A Bose mixture of 4 + 8 particles with masses 1 and 2

In the 3D continuum (ħ = 1), 4 bosons A of mass 1 and 8 bosons B of mass 2 attract through −g/r, with g = 1 for AA, 1 for BB and 4 for AB. Bound the lowest energy E at zero total momentum.

Final and intermediate bounds are rounded outwards (lower ones down, upper ones up). Gaps come from the printed bounds.

1. Sharing the kinetic energy. Give like pairs k = (pᵢ − pⱼ)/2, and unlike ones, with i in A, k = xpᵢ − ypⱼ, where x + y = 1. Each k is conjugate to its pair's separation, so if the kinetic energy is Σ ak², H is a sum of hydrogen atoms, each at least −g²/(4a). Let S and S′ be each species' sum of p², and ±Q its total momentum. Then Σ k² is (4S − Q²)/4 over AA, (8S′ − Q²)/4 over BB, and 8x²S + 4y²S′ + 2xyQ² over AB. Matching the kinetic energy fixes the three a. The best x below comes from a scan.
x = 1/2: (2/9)(4S − Q²)/4 + (1/18)(8S′ − Q²)/4 + (5/36)(2S + S′ + Q²/2) = S/2 + S′/4,
so E ≥ −(6·1²/(2/9) + 28·1²/(1/18) + 32·4²/(5/36))/4 ≥ −1055.
x = 2/3: 0.1(4S − Q²)/4 + 0.1(8S′ − Q²)/4 + (9/80)(32S/9 + 4S′/9 + 4Q²/9) = S/2 + S′/4,
so E ≥ −(6·1²/0.1 + 28·1²/0.1 + 32·4²/(9/80))/4 = −11005/9 ≥ −1223.
x = 0.48: (649/2738)(4S − Q²)/4 + (131/2738)(8S′ − Q²)/4 + (3125/21904)(1.8432S + 1.0816S′ + 0.4992Q²) = S/2 + S′/4,
so E ≥ −(6·1²/(649/2738) + 28·1²/(131/2738) + 32·4²/(3125/21904))/4 ≥ −1050.

2. Local energy. For ψ > 0, E is at least the least Hψ/ψ (Barta). Take a product of e^(−cr) over pairs, with c = μg and μ the reduced mass. Every 1/r cancels, each pair leaves −c²/(2μ), and each angle leaves −w cos θ, with w the product of the corner's two c over its mass. Maximize each triangle's three angles together. With unit vectors eᵢ along the opposite sides, taken round the triangle, Σ wᵢ cos θᵢ = w₁w₂w₃(Σ 1/wᵢ² − |Σ eᵢ/wᵢ|²)/2. Drop the square, unless one 1/w outweighs the other two: then the maximum is on a line, the two larger w less the smallest. Here c = 1/2 for AA, 1 for BB and 8/3 for AB, and the pairs leave −6·(1/4) − 28·(1/2) − 32·(16/3) = −1117/6.
Four triangles AAA: w = 1/4, 1/4, 1/4 give at most 3·(1/4)/2 = 0.375
48 triangles AAB: w = 4/3, 4/3, 32/9 give at most ((32/9)·(4/3)/(4/3) + (32/9)·(4/3)/(4/3) + (4/3)·(4/3)/(32/9))/2 ≤ 3.806
112 triangles ABB: w = 64/9, 4/3, 4/3 give at most ((64/9)·(4/3)/(4/3) + (64/9)·(4/3)/(4/3) + (4/3)·(4/3)/(64/9))/2 ≤ 7.237
56 triangles BBB: w = 1/2, 1/2, 1/2 give at most 3·(1/2)/2 = 0.75
So E ≥ −1117/6 − 4·0.375 − 48·3.806 − 112·7.237 − 56·0.75 ≥ −1223.

3. Product states. Any state bounds E from above, by −V²/(4T) after the best dilation, where V is its attraction and T its kinetic energy less the centre of mass's. N particles of mass m add N(1/m − 1/20)⟨p²⟩/2 to T. Clouds from e^(−ar) and e^(−br) have ⟨1/r₁₂⟩ = ab(a² + 3ab + b²)/(a + b)³, which is 5a/8 at a = b. For e^(−ar²/2) and e^(−br²/2) it's 2√(ab/(π(a + b))). T is 1.9 of an A's ⟨p²⟩ plus 1.8 of a B's.
With A in e^(−7r) and B in e^(−8r), T = 1.9·49 + 1.8·64 = 208.3 and V = 6·5·7/8 + 28·5·8/8 + 128·7·8·(7² + 3·7·8 + 8²)/15³ ≥ 763.05. So E ≤ −763.05²/(4·208.3) ≤ −698.
With A in e^(−5r²/2) and B in e^(−3r²), T = 1.5·(1.9·5 + 1.8·6) = 30.45 and V = (2/√π)(6·√(5/2) + 28·√3 + 128·√(30/11)) ≥ 303.95. So E ≤ −303.95²/(4·30.45) ≤ −758.

Result: −1050 ≤ E ≤ −758. Relative to the trial state's total binding, 758, the gaps are 39.2% (shared kinetic energy at x = 1/2), 61.3% (shared kinetic energy at x = 2/3), 38.5% (shared kinetic energy at x = 0.48) and 61.3% (local energy). Alone, each species' energy is at least −N²(N − 1)mg²/16 (Hall–Post), or −3 − 56 in all, so mixing gains at least 699.

Second case. 4 bosons A of mass 1 and 8 bosons B of mass 2 attract through −g/r, with g = 4 for AA, 1 for BB and 2 for AB.

1. Sharing the kinetic energy.
x = 1/2: (2/9)(4S − Q²)/4 + (1/18)(8S′ − Q²)/4 + (5/36)(2S + S′ + Q²/2) = S/2 + S′/4,
so E ≥ −(6·4²/(2/9) + 28·1²/(1/18) + 32·2²/(5/36))/4 = −464.4.
x = 2/3: 0.1(4S − Q²)/4 + 0.1(8S′ − Q²)/4 + (9/80)(32S/9 + 4S′/9 + 4Q²/9) = S/2 + S′/4,
so E ≥ −(6·4²/0.1 + 28·1²/0.1 + 32·2²/(9/80))/4 = −5350/9 ≥ −594.5.

2. Local energy. Here c = 2 for AA, 1 for BB and 4/3 for AB, and the pairs leave −6·4 − 28·(1/2) − 32·(4/3) = −242/3.
Four triangles AAA: w = 4, 4, 4 give at most 3·4/2 = 6
48 triangles AAB: w = 8/3, 8/3, 8/9 give at most 8/3 + 8/3 − 8/9 ≤ 4.445
112 triangles ABB: w = 16/9, 2/3, 2/3 give at most ((16/9)·(2/3)/(2/3) + (16/9)·(2/3)/(2/3) + (2/3)·(2/3)/(16/9))/2 ≤ 1.903
56 triangles BBB: w = 1/2, 1/2, 1/2 give at most 3·(1/2)/2 = 0.75
So E ≥ −242/3 − 4·6 − 48·4.445 − 112·1.903 − 56·0.75 ≥ −573.2.

3. Product states. T is 1.9 of an A's ⟨p²⟩ plus 1.8 of a B's.
With A in e^(−r) and B in e^(−r), T = 1.9 + 1.8 = 3.7 and V = 24·5·1/8 + 28·5·1/8 + 64·5·1/8 = 72.5. So E ≤ −72.5²/(4·3.7) ≤ −355.1.
With A in e^(−7r²/2) and B in e^(−4r²), T = 1.5·(1.9·7 + 1.8·8) = 41.55 and V = (2/√π)(24·√(7/2) + 28·√4 + 64·√(56/15)) ≥ 253.38. So E ≤ −253.38²/(4·41.55) ≤ −386.2.

Result: −464.4 ≤ E ≤ −386.2. Relative to the trial state's total binding, 386.2, the gaps are 20.2% (shared kinetic energy at x = 1/2), 53.9% (shared kinetic energy at x = 2/3) and 48.4% (local energy). Alone, each species' energy is at least −N²(N − 1)mg²/16 (Hall–Post), or −48 − 56 in all, so mixing gains at least 282.2.

Third case. 4 bosons A of mass 1 and 8 bosons B of mass 2 attract through −g/r, with g = 1 for AA, 3 for BB and 1 for AB.

1. Sharing the kinetic energy.
x = 1/2: (2/9)(4S − Q²)/4 + (1/18)(8S′ − Q²)/4 + (5/36)(2S + S′ + Q²/2) = S/2 + S′/4,
so E ≥ −(6·1²/(2/9) + 28·3²/(1/18) + 32·1²/(5/36))/4 ≥ −1198.4.
x = 2/3: 0.1(4S − Q²)/4 + 0.1(8S′ − Q²)/4 + (9/80)(32S/9 + 4S′/9 + 4Q²/9) = S/2 + S′/4,
so E ≥ −(6·1²/0.1 + 28·3²/0.1 + 32·1²/(9/80))/4 = −6445/9 ≥ −716.2.
x = 3/4: (2/49)(4S − Q²)/4 + (11/98)(8S′ − Q²)/4 + (5/49)(9S/2 + S′/4 + 3Q²/8) = S/2 + S′/4,
so E ≥ −(6·1²/(2/49) + 28·3²/(11/98) + 32·1²/(5/49))/4 ≥ −676.5.

2. Local energy. Here c = 1/2 for AA, 3 for BB and 2/3 for AB, and the pairs leave −6·(1/4) − 28·(9/2) − 32·(1/3) = −829/6.
Four triangles AAA: w = 1/4, 1/4, 1/4 give at most 3·(1/4)/2 = 0.375
48 triangles AAB: w = 1/3, 1/3, 2/9 give at most ((1/3)·(1/3)/(2/9) + (1/3)·(2/9)/(1/3) + (1/3)·(2/9)/(1/3))/2 ≤ 0.4723
112 triangles ABB: w = 4/9, 1, 1 give at most 1 + 1 − 4/9 ≤ 1.556
56 triangles BBB: w = 9/2, 9/2, 9/2 give at most 3·(9/2)/2 = 6.75
So E ≥ −829/6 − 4·0.375 − 48·0.4723 − 112·1.556 − 56·6.75 ≥ −714.7.

3. Product states. T is 1.9 of an A's ⟨p²⟩ plus 1.8 of a B's.
With A in e^(−3r) and B in e^(−7r), T = 1.9·9 + 1.8·49 = 105.3 and V = 6·5·3/8 + 84·5·7/8 + 32·3·7·(3² + 3·3·7 + 7²)/10³ ≥ 460.06. So E ≤ −460.06²/(4·105.3) ≤ −502.5.
With A in e^(−r²/2) and B in e^(−5r²/2), T = 1.5·(1.9 + 1.8·5) = 16.35 and V = (2/√π)(6·√(1/2) + 84·√(5/2) + 32·√(5/6)) ≥ 187.61. So E ≤ −187.61²/(4·16.35) ≤ −538.1.

Result: −676.5 ≤ E ≤ −538.1. Relative to the trial state's total binding, 538.1, the gaps are 123% (shared kinetic energy at x = 1/2), 33.1% (shared kinetic energy at x = 2/3), 25.7% (shared kinetic energy at x = 3/4) and 32.8% (local energy). Alone, each species' energy is at least −N²(N − 1)mg²/16 (Hall–Post), or −3 − 504 in all, so mixing gains at least 31.1.